A dodecomino in the magnetic field B = 1.5

· ■ · · ·
■ ■ ■ · ·
■ ■ ■ ■ ■
· ■ ■ ■ ·

These unit squares have the origin at the picture's lower left corner. Bound the lowest eigenvalue λ₁ of the continuum (−i∇ − A)², with curl A = B and hard walls.

Bounds, including that on |A|, are rounded outwards (lower ones down, upper ones up). Percentages come from the printed bounds.

The flux is 1.5×12/2π = 2.86 quanta. Take A = B(−0.6y + 1.2, 0.4x − 1).

hull corner | A/B | squared
(0, 1) | (0.6, −1) | 1.36
(1, 0) | (1.2, −0.6) | 1.8
(4, 0) | (1.2, 0.6) | 1.8
(5, 1) | (0.6, 1) | 1.36
(5, 2) | (0, 1) | 1
(2, 4) | (−1.2, −0.2) | 1.48
(1, 4) | (−1.2, −0.6) | 1.8
(0, 3) | (−0.6, −1) | 1.36

So |A| ≤ 1.35B, and by the triangle inequality no √λₙ moves faster than 1.35 per unit of B. If the bound so carried for level n exceeds Ritz value n − 1, Lehmann–Goerisch restores tight lower bounds below n. Each step thus spends at least one level. At B = 0, where Lehmann–Goerisch starts the chain from Liu's bound on a higher level, 2.2274 ≤ λ₁ ≤ 2.2278. Each row carries one bound to the next field, checks it against the Ritz value below it, and encloses λ₁ there.

at the old B | new B | carried bound | Ritz | λ₁
λ₂₀ ≥ 27.87 | 0.09 | (√27.87 − 0.1215)² ≥ 26.60 | λ₁₉ ≤ 26.33 | 2.228 to 2.229
λ₁₈ ≥ 25.70 | 0.1 | (√25.70 − 0.0135)² ≥ 25.56 | λ₁₇ ≤ 25.29 | 2.228 to 2.230
λ₁₇ ≥ 25.05 | 0.28 | (√25.05 − 0.243)² ≥ 22.67 | λ₁₆ ≤ 22.50 | 2.238 to 2.239
λ₁₆ ≥ 22.31 | 0.35 | (√22.31 − 0.0945)² ≥ 21.42 | λ₁₅ ≤ 21.29 | 2.244 to 2.246
λ₁₅ ≥ 21.17 | 0.45 | (√21.17 − 0.135)² ≥ 19.94 | λ₁₄ ≤ 19.80 | 2.255 to 2.257
λ₁₄ ≥ 19.74 | 0.5 | (√19.74 − 0.0675)² ≥ 19.14 | λ₁₃ ≤ 18.98 | 2.262 to 2.263
λ₁₂ ≥ 18.67 | 0.75 | (√18.67 − 0.3375)² ≥ 15.86 | λ₁₁ ≤ 15.72 | 2.306 to 2.307
λ₁₁ ≥ 15.65 | 0.79 | (√15.65 − 0.054)² ≥ 15.22 | λ₁₀ ≤ 15.08 | 2.315 to 2.316
λ₁₀ ≥ 15.05 | 0.85 | (√15.05 − 0.081)² ≥ 14.42 | λ₉ ≤ 14.22 | 2.328 to 2.330
λ₉ ≥ 14.13 | 0.97 | (√14.13 − 0.162)² ≥ 12.93 | λ₈ ≤ 12.86 | 2.359 to 2.360
λ₈ ≥ 12.77 | 1.05 | (√12.77 − 0.108)² ≥ 12.00 | λ₇ ≤ 11.91 | 2.381 to 2.382
λ₇ ≥ 11.81 | 1.22 | (√11.81 − 0.2295)² ≥ 10.28 | λ₆ ≤ 10.21 | 2.434 to 2.436
λ₆ ≥ 10.11 | 1.3 | (√10.11 − 0.108)² ≥ 9.434 | λ₅ ≤ 9.250 | 2.462 to 2.463
λ₅ ≥ 9.180 | 1.5 | (√9.180 − 0.27)² ≥ 7.616 | λ₄ ≤ 7.509 | 2.53872 to 2.53914

After 14 steps with 2006 quintic functions (6.5 s), 2.53872 ≤ λ₁ ≤ 2.53914, a width of 0.13% of the magnetic shift, which is about 2.53914 − 2.2274 = 0.31174. Also 4.025 ≤ λ₂ ≤ 4.026 and 6.073 ≤ λ₃ ≤ 6.077. The Landau bound λ₁ ≥ B reaches 59% of λ₁, and the diamagnetic bound, which is the field-free 2.2274, reaches 88%. Uncertified, the field-free state has the position covariance C ≈ [0.400, −0.139; −0.139, 0.321], so its shift B² det C/tr C ≈ 0.340 in the best linear gauge is 1.09 times the true one.